A bound from hypervirial identities for a linear-plus-quadratic potential in three dimensions

(a) A particle in three dimensions has H = −∇² + V with V = r²/4 + r/2 (ħ²/2m = 1). E₀ is its lowest energy. Bound E₀ from below using only the relations between the moments of an eigenstate.
(b) As in (a), with V = r²/4 + r.
(c) As in (a), with V = r²/4 + 4r.

Bounds are rounded outwards (lower ones down, upper ones up). Gaps and percentages come from the rounded numbers as printed.

(a) The ground state has no node, so work among radial states. Here ∇²ψ = ψ″ + 2ψ′/r, with weight r².

In an eigenstate the commutator of H with rⁿ⁺¹ d/dr averages to zero. Eliminating ψ′² by the equation of motion leaves E⟨rⁿ⟩ = ⟨rⁿV + rⁿ⁺¹V′/(2n + 2)⟩ − (n(n − 1)/4)⟨rⁿ⁻²⟩. A combination of these reads E⟨w⟩ = ⟨wU⟩, and if its weight w(r) is positive then E ≥ inf U.

Here
  n = 1: E⟨r⟩ = ⟨3r³/8 + 5r²/8⟩
  n = 2: E⟨r²⟩ = ⟨r⁴/3 + 7r³/12 − 1/2⟩
  n = 3: E⟨r³⟩ = ⟨5r⁵/16 + 9r⁴/16 − 3r/2⟩
The weight w = r³ − 11r²/3 + 11r/3 = r(r − 11/6)² + 11r/36 gives wU = 5r⁵/16 − 95r⁴/144 − 55r³/72 + 55r²/24 − 3r/2 + 11/6, and
  r(3r² − 11r + 11)(U − 4/3) = 15r⁵/16 − 95r⁴/48 − 151r³/24 + 517r²/24 − 115r/6 + 11/2 = (r − 2/3)²[(r − 2)²(15r/16 + 23/8) + 7r²/48 + 5r/72] + (1/8)(r − 136/81)² + 479/13122 ≥ 0
so E₀ ≥ 4/3 > 1.3333.

Upper bound. The mean energy of any trial state is at least E₀. The state ψ = e^(−a²r²/2) has ⟨rⁿ⁺²⟩/⟨rⁿ⟩ = (n + 3)/(2a²) and ⟨r⟩ = 2/(√π·a), and kinetic energy 3a²/2. So ⟨H⟩ = 3a²/2 + 3/(8a²) + 1/(√π·a), which has a minimum near a = 0.795, and a = 4/5 gives E₀ ≤ 24/25 + 75/128 + 5/(4√π) < 2.2512.

So 1.3333 ≤ E₀ ≤ 2.2512, a gap of 41% of the zero-point energy. Numerically (uncertified) E₀ ≈ 2.25000. On the same scale the lower bound misses it by 41%, and the upper by 0.053%.

(b) Here
  n = 1: E⟨r⟩ = ⟨3r³/8 + 5r²/4⟩
  n = 2: E⟨r²⟩ = ⟨r⁴/3 + 7r³/6 − 1/2⟩
  n = 3: E⟨r³⟩ = ⟨5r⁵/16 + 9r⁴/8 − 3r/2⟩
The weight w = r³ − 10r²/3 + 3r = r(r − 5/3)² + 2r/9 gives wU = 5r⁵/16 + r⁴/72 − 199r³/72 + 15r²/4 − 3r/2 + 5/3, and
  r(3r² − 10r + 9)(U − 9/5) = 15r⁵/16 + r⁴/24 − 1643r³/120 + 117r²/4 − 207r/10 + 5 = (r − 3/5)²[(15/16)r(r − 2)² + (59/12)(r − 5/3)² + 7r/720 + 19/1080] + 513r/2000 + 77/1000 ≥ 0
so E₀ ≥ 9/5 = 1.8.

Upper bound. The state ψ = e^(−a²r²/2) has ⟨rⁿ⁺²⟩/⟨rⁿ⟩ = (n + 3)/(2a²) and ⟨r⟩ = 2/(√π·a), and kinetic energy 3a²/2. So ⟨H⟩ = 3a²/2 + 3/(8a²) + 2/(√π·a), which has a minimum near a = 0.872, and a = 5/6 gives E₀ ≤ 25/24 + 27/50 + 12/(5√π) < 2.936.

So 1.800 ≤ E₀ ≤ 2.936, a gap of 39% of the zero-point energy. Numerically (uncertified) E₀ ≈ 2.9248. On the same scale the lower bound misses it by 38%, and the upper by 0.38%.

(c) Here
  n = 1: E⟨r⟩ = ⟨3r³/8 + 5r²⟩
  n = 2: E⟨r²⟩ = ⟨r⁴/3 + 14r³/3 − 1/2⟩
  n = 3: E⟨r³⟩ = ⟨5r⁵/16 + 9r⁴/2 − 3r/2⟩
The weight w = r³ − 11r²/4 + 2r = r(r − 11/8)² + 7r/64 gives wU = 5r⁵/16 + 43r⁴/12 − 145r³/12 + 10r² − 3r/2 + 11/8, and
  r(4r² − 11r + 8)(U − 23/6) = 5r⁵/4 + 43r⁴/3 − 191r³/3 + 493r²/6 − 110r/3 + 11/2 = (r − 3/2)²[(1408/81)(r − 3/8)² + 5r³/4 + 2r²/3] + 11r⁴/324 + 305r³/432 ≥ 0
so E₀ ≥ 23/6 > 3.833.

Upper bound. The state ψ = e^(−a²r²/2) has ⟨rⁿ⁺²⟩/⟨rⁿ⟩ = (n + 3)/(2a²) and ⟨r⟩ = 2/(√π·a), and kinetic energy 3a²/2. So ⟨H⟩ = 3a²/2 + 3/(8a²) + 8/(√π·a), which has a minimum near a = 1.20, and a = 5/4 gives E₀ ≤ 75/32 + 6/25 + 32/(5√π) < 6.195.

So 3.833 ≤ E₀ ≤ 6.195, a gap of 38% of the zero-point energy. Numerically (uncertified) E₀ ≈ 6.1678. On the same scale the lower bound misses it by 38%, and the upper by 0.44%.